A moment hierarchy for spins 2 on a ring of 9

All 9 sites have spin s = 2. H = Σ J Sᵢ·Sⱼ over 9 bonds:
J = 1 on 1–2, 1–9, 2–3, 3–4, 4–5, 5–6, 6–7, 7–8, 8–9
It has 1,953,125 states and 18 site symmetries. Enclose its ground-state energy E₀.

Bounds are rounded outwards (lower ones down, upper ones up), and μ is rounded up. Gaps and percentages come from the printed bounds.

Luttinger–Tisza. The matrix J has det(x − J) = (x + 1)²(x − 2)(x³ − 3x + 1)². Its lowest eigenvalue is about −1.8794 (2-fold), so J + μ ⪰ 0 for μ = 1.88. Then H + ½Σ μSᵢ² is a sum of squares, and E₀ ≥ −½Σ μ s(s+1) = −½(9×1.88×6) ≥ −50.760. With s² instead, unentangled states have ⟨H⟩ ≥ −33.840.

Or split H into solvable pieces and their symmetry images, and add up the minima. S(A) sums the spins on the sites A:
  0.5 S₁·S(2,9) ≥ −0.5×2×(4 + 1) = −5 [9 images]
Pairs in several pieces get their full J: 2×0.5 = 1 on 1–2 (and pairs equivalent by symmetry). So E₀ ≥ −9×5 = −45. Luttinger–Tisza's optimum would make 0.5 S₁·S(2,9) ≈ −5.64, below its minimum.

From above, couple spins of sizes a and b to c (a ⊗ b → c), step by step. In a coupled state Sᵢ acts as gᵢS(A) (projection theorem), with g = 1 at first. Joining A to B adds the energy K times the product S(A)·S(B), where K = Σ J gᵢgⱼ over the bonds between them:
  Align S(1,3) to 4: g = 1/2.
  Align S(4,6) to 4: g = 1/2.
  Align S(7,9) to 4: g = 1/2.
  S(4,6) with S₅, 4 ⊗ 2 → 2: product (6 − 20 − 6)/2 = −10, K = 2×1×(1/2) = 1, energy −10; g scales by (20 − 10)/6 = 5/3 and −2/3.
  S(7,9) with S₈, 4 ⊗ 2 → 2: product (6 − 20 − 6)/2 = −10, K = 2×1×(1/2) = 1, energy −10; g scales by (20 − 10)/6 = 5/3 and −2/3.
  S(4,5,6) with S(7,8,9), 2 ⊗ 2 → 2: product (6 − 6 − 6)/2 = −3, K = 1×(5/6)×(5/6) = 25/36, energy −25/12; g scales by 1/2 and 1/2.
  S(1,3) with S₂, 4 ⊗ 2 → 2: product (6 − 20 − 6)/2 = −10, K = 2×1×(1/2) = 1, energy −10; g scales by (20 − 10)/6 = 5/3 and −2/3.
  S(1,2,3) with S(4…9), 2 ⊗ 2 → 0: product (0 − 6 − 6)/2 = −6, K = 2×1×(5/12)×(5/6) = 25/36, energy −25/6.
So E₀ ≤ −3×10 − 25/12 − 25/6 = −36.25, with S = 0.

Matrix-product states of spin 0 keeping 10, 30 and 82 multiplets (0.6 s) certify E₀ ≤ −41.664, −41.682 and −41.682. From below, minimize ⟨H⟩ over moments that obey ⟨O†O⟩ ≥ 0 for O in a growing span of operators, and two commutator conditions that any ground state meets. Quadratics are Sᵢ·Sⱼ, Sᵢ×Sⱼ and the symmetric traceless tensors SᵢᵃSⱼᵇ (also with i = j). Gaps are relative to the best trial energy, −41.682:
  the identity and the 9 spins, which is Luttinger–Tisza with the best μ (4 moments, <0.1 s): E₀ ≥ −50.744, gap 22%
  + quadratics on the 9 bonds (22 moments, <0.1 s): E₀ ≥ −42.618, gap 2.2%
  + quadratics on 18 pairs within distance 2 (42 moments, <0.1 s): E₀ ≥ −42.476, gap 1.9%
  + quadratics on all 36 pairs (54 moments, <0.1 s): E₀ ≥ −41.964, gap 0.68%
  + ⟨[H, Sᵢ·Sⱼ×Sₖ]⟩ = 0 (54 moments, <0.1 s): E₀ ≥ −41.958, gap 0.66%
  + ⟨[O†, [H, O]]⟩ ≥ 0 (54 moments, 0.2 s): E₀ ≥ −41.922, gap 0.58%
  + Sᵢ(Sⱼ·Sₖ) and Sᵢ·Sⱼ×Sₖ on connected sites (114 moments, 0.2 s): E₀ ≥ −41.756, gap 0.18%
So −4.6396 ≤ E₀/9 ≤ −4.6313. Entanglement gains at least −33.84 + 41.682 = 7.842, and the enclosure's width, 0.074, is 0.94% of that.

The quadratics gain 8.78 in reaching −41.964. That bound falls to −42.485 (6% of the gain lost) without Sᵢ·Sⱼ, falls to −48.267 (72% of the gain lost) without Sᵢ×Sⱼ and barely changes without the tensors.

Uncertified mean ⟨Sᵢ·Sⱼ⟩ in the last relaxation (trial state in brackets):
  distance 1: −4.64 (−4.63) on 9 pairs like 1–2
  distance 2: 2.84 (2.82) on 9 pairs like 1–3
  distance 3: −1.77 (−1.75) on 9 pairs like 1–4
  distance 4: 0.57 (0.56) on 9 pairs like 1–5
The pieces' gap of 8.0% arises as the trial state's unrounded correlations give 0.5 S₁·S(2,9) ≈ −4.63 against −5.

With ⟨H⟩ at most the trial energy, quadratics and commutators certify that in any ground state ⟨Sᵢ·Sⱼ⟩, averaged over the 9 pairs like 1–3, is in [2.74, 2.94], out of [−6, 4]. Likewise S(S+1) ≤ 1.3, so the total spin is 0.